Order of two Bloch levels at L in a hexagonal lattice with space group P6̄m2

A particle in the infinite continuum has H = −∇² + V, with

V = −0.2 C₁ + 0.1 C₂
C₁ = cos z
C₂ = [sin x − sin y − sin(x − y)] cos z

The coordinates are the phases bᵢ·r of the cell's reciprocal basis, so ∇² = ∂x² + ∂x∂y + ∂y² + 0.5∂z², with energies in units of ħ²b₁²/2m. Reciprocal vectors G = (h, j, l) have integer entries, and |G|² = h² + hj + j² + 0.5l².

At Bloch vector k = (1/2, 0, 1/2), sector A is odd under (x, y, z) → (x, y, −z) and (x, x − y, z). Sector B is even under (x, y, −z), and odd under (x, x − y, z). Bound their lowest levels, E_A and E_B, and Δ = E_B − E_A.

Bounds are rounded outwards (lower ones down, upper ones up). Percentages, and bounds on Δ for this V, come from the printed numbers.

Term by term V ≥ −(0.2×1 + 0.1×3) = −0.5, and subdividing the cell proves V ≥ v = −0.46.

Sector A has symmetrized waves of kinetic energy 0.875, 1.875, 1.875, …, of which nine are needed.

function | kinetic energy t | mean square
f₁ = sin(x/2 − y) sin(z/2) | 0.875 | 1/4
f₂ = cos(3x/2 − y) sin(z/2) − cos(x/2 + y) sin(z/2) | 1.875 | 1/2
f₃ = sin(x/2 − y) sin(3z/2) | 1.875 | 1/4
f₄ = cos(3x/2 − y) sin(3z/2) − cos(x/2 + y) sin(3z/2) | 2.875 | 1/2
f₅ = cos(3x/2 − 2y) sin(z/2) − cos(x/2 − 2y) sin(z/2) | 3.375 | 1/2
f₆ = sin(x/2 − y) sin(5z/2) | 3.875 | 1/4
f₇ = cos(3x/2 − 2y) sin(3z/2) − cos(x/2 − 2y) sin(3z/2) | 4.375 | 1/2
f₈ = cos(3x/2 − y) sin(5z/2) − cos(x/2 + y) sin(5z/2) | 4.875 | 1/2
f₉ = cos(3x/2 − 2y) sin(5z/2) − cos(x/2 − 2y) sin(5z/2) | 6.375 | 1/2

C₁f₁ = −(1/2) f₁ + (1/2) f₃
C₂f₁ = (1/4) f₂ − (1/4) f₄ − (1/4) f₅ + (1/4) f₇
Vf₁ = 0.1 f₁ + 0.025 f₂ − 0.1 f₃ − 0.025 f₄ − 0.025 f₅ + 0.025 f₇
C₁f₃ = (1/2) f₁ + (1/2) f₆
C₂f₃ = −(1/4) f₂ + (1/4) f₅ − (1/4) f₈ + (1/4) f₉
Vf₃ = −0.1 f₁ − 0.025 f₂ + 0.025 f₅ − 0.1 f₆ − 0.025 f₈ + 0.025 f₉

So f₁ has energy θ = 0.875 + 0.1 = 0.975, and squared couplings (after normalization) w₂ = 0.025²×2 = 0.00125, w₃ = 0.1² = 0.01, w₄ = 0.025²×2 = 0.00125, w₅ = 0.025²×2 = 0.00125 and w₇ = 0.025²×2 = 0.00125. Orthogonal to f₁ and f₃, H ≥ t + v ≥ 1.875 − 0.46 = 1.415. So E = 0.96 is a lower bound if the Schur complement of H − E on f₁ and f₃ is nonnegative. Each other function lowers that by at most the product of its couplings over t + v − E, which leaves 1/4 × [[a, b], [b, c]], with
a = 0.015 − 0.00125/0.455 − 0.00125/1.455 − 0.00125/1.955 − 0.00125/2.955 ≥ 0.01033
c = 0.915 − 0.00125/0.455 − 0.00125/1.955 − 0.01/2.455 − 0.00125/3.455 − 0.00125/4.955 ≥ 0.90692
|b| = |−0.1 + 0.00125/0.455 + 0.00125/1.955| ≤ 0.09662
As a > 0 and ac ≥ b², E_A ≥ 0.96. From above, f₁ + u f₃ has energy (0.975 − 0.2 u + 1.875 u²)/(1 + u²), and u = 0.11 gives E_A ≤ 0.9641.

Sector B starts at t = 0.875, 1.875, 1.875, …, of which nine are needed.

function | t | mean square
g₁ = sin(x/2 − y) cos(z/2) | 0.875 | 1/4
g₂ = cos(3x/2 − y) cos(z/2) − cos(x/2 + y) cos(z/2) | 1.875 | 1/2
g₃ = sin(x/2 − y) cos(3z/2) | 1.875 | 1/4
g₄ = cos(3x/2 − y) cos(3z/2) − cos(x/2 + y) cos(3z/2) | 2.875 | 1/2
g₅ = cos(3x/2 − 2y) cos(z/2) − cos(x/2 − 2y) cos(z/2) | 3.375 | 1/2
g₆ = sin(x/2 − y) cos(5z/2) | 3.875 | 1/4
g₇ = cos(3x/2 − 2y) cos(3z/2) − cos(x/2 − 2y) cos(3z/2) | 4.375 | 1/2
g₈ = cos(3x/2 − y) cos(5z/2) − cos(x/2 + y) cos(5z/2) | 4.875 | 1/2
g₉ = cos(3x/2 − 2y) cos(5z/2) − cos(x/2 − 2y) cos(5z/2) | 6.375 | 1/2

C₁g₁ = (1/2) g₁ + (1/2) g₃
C₂g₁ = −(1/4) g₂ − (1/4) g₄ + (1/4) g₅ + (1/4) g₇
Vg₁ = −0.1 g₁ − 0.025 g₂ − 0.1 g₃ − 0.025 g₄ + 0.025 g₅ + 0.025 g₇
C₁g₃ = (1/2) g₁ + (1/2) g₆
C₂g₃ = −(1/4) g₂ + (1/4) g₅ − (1/4) g₈ + (1/4) g₉
Vg₃ = −0.1 g₁ − 0.025 g₂ + 0.025 g₅ − 0.1 g₆ − 0.025 g₈ + 0.025 g₉

Here θ = 0.875 − 0.1 = 0.775, and w₂ = 0.025²×2 = 0.00125, w₃ = 0.1² = 0.01, w₄ = 0.025²×2 = 0.00125, w₅ = 0.025²×2 = 0.00125 and w₇ = 0.025²×2 = 0.00125. Keeping g₁ and g₃, with E = 0.7618 below 1.875 − 0.46:
a = 0.0132 − 0.00125/0.6532 − 0.00125/1.6532 − 0.00125/2.1532 − 0.00125/3.1532 ≥ 0.00955
c = 1.1132 − 0.00125/0.6532 − 0.00125/2.1532 − 0.01/2.6532 − 0.00125/3.6532 − 0.00125/5.1532 ≥ 1.10635
|b| = |−0.1 − 0.00125/0.6532 − 0.00125/2.1532| ≤ 0.1025
As a > 0 and ac ≥ b², E_B ≥ 0.7618. From above, g₁ + u g₃ has energy (0.775 − 0.2 u + 1.875 u²)/(1 + u²), and u = 0.09 gives E_B ≤ 0.7660.

So far −0.2023 ≤ Δ ≤ −0.194, which already puts B lower. Now let P project on a sector's n functions of least kinetic energy, listed above or not. Ritz's upper bound ignores the rest. Schur's lower bound keeps the couplings to them, but lowers V to −0.46 among them. Aronszajn's lowers W = V + 0.46 ≥ 0 to WP(PWP)⁻¹PW, and also bounds the second level, which Temple's inequality needs.

sector | n | Ritz (upper) | Schur | Aronszajn | Temple | (upper − best lower)/splitting | time
A | 1 | 0.975 | 0.948 | 0.950 | 0.940 | 13% | 4 ms
A | 4 | 0.9631 | 0.9613 | 0.9613 | 0.9592 | 0.90% | 4 ms
A | 9 | 0.96208 | 0.96167 | 0.96167 | 0.96073 | 0.21% | 5 ms
A | 23 | 0.96172512 | 0.96172474 | 0.96172474 | 0.96172253 | 0.00019% | 5 ms
B | 1 | 0.775 | 0.756 | 0.757 | 0.751 | 9.0% | 4 ms
B | 4 | 0.7646 | 0.7624 | 0.7625 | 0.7601 | 1.1% | 4 ms
B | 9 | 0.76319 | 0.76273 | 0.76274 | 0.76176 | 0.23% | 4 ms
B | 23 | 0.76279233 | 0.76279185 | 0.76279185 | 0.76278926 | 0.00024% | 6 ms

Hence −0.19893327 ≤ Δ ≤ −0.19893241, and B is lower. Among all the levels at this k (uncertified), E_A is band 8 and E_B is band 5.

First-order perturbation theory gives Δ = −0.2. Second order gives 0.975 − 0.01125/1 − 0.00125/2 − 0.00125/2.5 − 0.00125/3.5 ≈ 0.96227 for A, which is provably too high, by about 0.27% of |Δ|. For B it gives 0.775 − 0.01125/1 − 0.00125/2 − 0.00125/2.5 − 0.00125/3.5 ≈ 0.76227, which is provably too low, by about 0.26% of |Δ|.

With λV in place of V, second order predicts Δ ≈ −0.2 λ.

λ | predicted | certified Δ
−1 | 0.200 | [0.198, 0.199]
0.25 | −0.0500 | [−0.0500, −0.0499]
0.5 | −0.100 | [−0.0999, −0.0998]
1 | −0.200 | [−0.199, −0.198]
2 | −0.400 | [−0.392, −0.391]
4 | −0.800 | [−0.741, −0.740]